Bosons with pair hopping on the body-centred tetragonal lattice at filling 1

Each site of the infinite body-centred tetragonal lattice (square layers, each site above the centre of a square) holds any number of bosons, n = b†b. A site has 4 in-plane bonds and 8 interlayer bonds.
H = −Σ_in-plane K_ij − ½ Σ_interlayer K_ij + Σ u_i, with K_ij = b_i†b_j + 0.2b_i†²b_j² + h.c. and u = 5n(n − 1).
Bound e, the lowest energy per site at mean density ⟨n⟩ = 1.

Bounds and percentage ranges are rounded outwards (lower ends down, upper ends up). Gaps and other percentages come from the printed numbers.

Anderson's bound writes H as a sum of overlapping cluster Hamiltonians h, each at least its lowest level. A chemical potential handles the density: replacing u by v = u + 2n shifts e by 2. Each h conserves N = Σ n, so small N can be diagonalized (levels at or near the minimum are rounded down, to certified floors). For the tail of large N, h is bounded by a sum of one-site floors, since K_ij ≤ κ_i + κ_j with κ = 0.8n + 0.2n².
An in-plane bond has h = −K₁₂ + (1/8)(v₁ + v₂). On |1, 1⟩, |2, 0⟩ (symmetrized) it is [1/2, −2; −2, 1.35]. For N = 0…4 the lowest levels are 0, −0.75, −1.1197, −1.058, −0.572. For whole n the floor is 0.425n² − 1.175n ≥ n − 2.7 on each end, so h ≥ N − 5.4, which is at least −0.4 from N = 5 on.
An interlayer bond has 1/2 times the h of an in-plane bond.
So e ≥ −2 + 2 × (−1.1197) + 4 × (−0.5599) ≥ −6.479.

Trial states bound e from above. The best Gutzwiller product of one-site states that was found has probabilities P(0), P(1), … ≈ 0.282, 0.482, 0.195, 0.037, 0.004, <0.001, … with |⟨b⟩| = 0.98. From its unrounded amplitudes, on-site energy 3.3343 and hopping −8.5762 give e ≤ −5.241. Products of clusters of 2 sites, holding 1/4 of the in-plane bonds, give −5.246. Those of 3 sites, holding 1/3 of the in-plane bonds, give −5.248. Those of 4 sites, holding 1/2 of the in-plane bonds, give −5.251.

In the table, a cluster's bonds first have equal weights within a class, each with its share of its ends. Then each u, n and bond gets its own weight. The chemical potential is optimized for every entry. Sectors up to the listed N are certified one by one, on symmetric states, which hold the lowest level by Perron–Frobenius. A 4-clique is four mutually bonded sites. Gaps from the reweighted bounds to −5.251 are relative to T = 8.57, the size of the hopping energy in the cluster product.
clusters | sites | N ≤ | states in the largest sector | e ≥ (equal) | e ≥ (reweighted) | gap | seconds
bonds | 2, 2 | 24 | 13 | −6.479 | −6.479 | 14% | 0.1
triangles | 3 | 8 | 25 | −6.041 | −6.038 | 9.2% | 0.05
4-cliques | 4 | 10 | 47 | −5.837 | −5.837 | 6.8% | 0.04

At the optimum the 4-site cluster has N = 4, and P(n) ≈ 0.246, 0.532, 0.199, 0.022, 0.001, <0.001, …, against 0.281, 0.484, 0.195, 0.036, 0.004, <0.001, … in the cluster product. Thus −5.837 ≤ e ≤ −5.251, and the Gutzwiller bound is too high by 0.11% to 7.0% of T.

With the hopping scaled by s, using reweighted 4-cliques:
s | e ≥ | Gutzwiller e ≤ | its largest |⟨b⟩|
1/4 | −0.420 | −0.037 | 0.50
1/2 | −1.837 | −1.296 | 0.89
3/4 | −3.750 | −3.162 | 0.95
5/4 | −8.003 | −7.430 | 0.99
As e is concave in s, the true hopping energy at s = 1 is at least (−8.003 + 5.251)/0.25 = −11.008 and at most (−5.251 + 1.837)/0.5 = −6.828.